A lower bound from overlapping impurity models for a C₁₄H₁₄ non-Kekulé diradical with one hexagon in the Hubbard model

The molecule is C₁₄H₁₄, with the SMILES [CH2]C([CH2])=CC1=CC=C(C=C)C(=C)C1=C. Its 14 carbons, numbered in that order, have one π orbital each, and the 14 bonds are 1–2–3, 4–5–…–10, 11–12, 13–14, 2–4, 5–13, 8–11 and 11–13. The Hamiltonian is H = −t Σ hᵢⱼ + U Σ nᵢ↑nᵢ↓, where hᵢⱼ = Σσ (c†ᵢσ cⱼσ + h.c.) hops along a bond. Here t = 1 and U = 2, so energies are in units of t.

We bound E₀, the lowest energy of this finite lattice model with 14 π electrons, by writing H as small impurity models plus free electrons.

Bounds are rounded outwards (lower ones down, upper ones up). Gaps and their percentages come from the printed numbers.

The Hückel levels are ±2.359, ±1.876, ±1.507, ±1.302, ±0.870, ±0.439 and 0 (twice), so 14 free electrons leave an open shell, with two in the two orbitals at 0. The best determinant found, with Sᶻ = 1, gives −10.426 and a matrix-product state of bond dimension 320 gives E₀ ≤ −11.202. The difference, 0.776, serves as the correlation energy.

Let P be the spin-summed density matrix of free electrons at a temperature τ. For τ = 0.5, the best of seven tried for single atoms, the chemical potential is 0.00 and the occupations, each rounded from its full value, are 1.98, 1.95, 1.91, 1.86, 1.70, 1.41, 1.00 (×2), 0.59, 0.30, 0.14, 0.09, 0.05 and 0.02. In P, atom i is tied to just one other orbital, its bath fᵢ ∝ Σ Pᵢⱼcⱼ over j ≠ i. Since 2n↑n↓ = (n − 1)² + (n − 1), we take from H, for each atom, the two-orbital piece (nᵢ − 1)² − vΣσ(c†ᵢσfᵢσ + h.c.), with fᵢ normalized. What remains has no interaction, and the lowest energies of all the parts add up to a lower bound, although the fᵢ overlap. A piece's lowest energy is 0.5 − √(0.25 + 4v²). Below, fᵢ is row i of 100P, rounded and without its smallest entries, for the first of the equivalent atoms; v is tuned; and the slack is the piece's mean in the symmetry-averaged trial state less its bound.

atoms | fᵢ ∝ | v | energy ≥ | slack
1, 3 | 56c₂ − 8c₅ | 0.22 | −0.1661 | 0.108
2 | 56c₁ + 56c₃ + 47c₄ − 6c₆ − 5c₁₃ | 1 | −1.5616 | 0.074
4 | 52c₅ + 47c₂ − 9c₁₄ − 8c₇ − 4c₁₁ + 3c₉ | 0.37 | −0.3931 | 0.127
5 | 52c₄ + 51c₆ + 44c₁₃ − 11c₈ − 8c₁ − 8c₃ − 5c₁₂ + 3c₁₀ | 0.57 | −0.7449 | 0.079
6 | 59c₇ + 51c₅ − 12c₁₁ − 7c₉ − 7c₁₄ − 6c₂ | 0.44 | −0.5122 | 0.105
7 | 59c₆ + 51c₈ − 12c₁₃ − 10c₁₀ − 8c₄ − 7c₁₂ | 0.51 | −0.6360 | 0.066
8 | 51c₇ + 48c₉ + 44c₁₁ − 11c₅ − 5c₁₄ | 0.44 | −0.5122 | 0.125
9 | 67c₁₀ + 48c₈ − 8c₁₂ − 7c₆ − 4c₁₃ + 3c₄ | 0.71 | −1.0055 | 0.050
10 | 67c₉ − 10c₇ − 8c₁₁ + 3c₅ | 0.3 | −0.2811 | 0.065
11 | 60c₁₂ + 44c₈ + 44c₁₃ − 12c₆ − 8c₁₀ − 4c₄ | 0.8 | −1.1764 | 0.071
12 | 60c₁₁ − 11c₁₄ − 8c₉ − 7c₇ − 5c₅ | 0.26 | −0.2214 | 0.087
13 | 60c₁₄ + 44c₅ + 44c₁₁ − 12c₇ − 5c₂ − 4c₉ | 0.56 | −0.7266 | 0.067
14 | 60c₁₃ − 11c₁₂ − 9c₄ − 7c₆ − 5c₈ | 0.34 | −0.3441 | 0.067

The 14 pieces add up to at least −8.4473. H's one-body matrix less theirs has eigenvalues e = ±1.0699, ±0.5508, ±0.2718, ±0.1784, ±0.0129, ±0.0016 and 0 (twice), and the remainder is Σ e(n − 1) over those orbitals. With 14 electrons Σ e(n − 1) is at least −4.171, so E₀ ≥ −4.171 − 8.4473 = −12.6183. The 14 pieces' slacks add up to 1.199, which is 85% of the 1.4163 between this and the upper bound.

With P unrounded, τ sets how far the baths reach. A piece can also be a bond with its baths (orthogonalized to it and each other), any one-body terms and tuned shares of U. Each bound is found and verified in about 0.2 s for atoms and 0.9 s for bonds, and gaps are shares of the correlation energy.

τ | neighbours' share of Σ Pᵢⱼ², i ≠ j | E₀ ≥ from 14 atoms | gap | E₀ ≥ from 14 bonds | gap
0.1 | 89% | −12.918 | 221% | −11.849 | 83%
0.2 | 91% | −12.767 | 202% | −11.799 | 77%
0.3 | 93% | −12.641 | 185% | −11.755 | 71%
0.5 | 97% | −12.607 | 181% | −11.703 | 65%
0.7 | 98% | −12.699 | 193% | −11.684 | 62%
1 | 99% | −12.855 | 213% | −11.704 | 65%
2 | 99.9% | −13.085 | 243% | −11.810 | 78%

Without baths, the bounds and gaps are −16.706 (709%) for atoms, −14.829 (467%) for bonds, −13.288 (269%) for triples and −12.078 (113%) for connected sets of four. At best, −11.684 ≤ E₀ ≤ −11.202. At other U, the best of those temperatures give:

U | best determinant | E₀ ≤ | τ | E₀ ≥ from atoms | gap | τ | E₀ ≥ from bonds | gap
0.5 | −15.058 | −15.120 | 0.1 | −15.476 | 574% | 0.1 | −15.239 | 192%
1 | −13.434 | −13.676 | 0.2 | −14.404 | 301% | 0.2 | −13.943 | 110%
4 | −6.443 | −7.731 | 1 | −9.803 | 161% | 1 | −8.378 | 50%
8 | −3.426 | −4.432 | 2 | −6.311 | 187% | 2 | −4.967 | 53%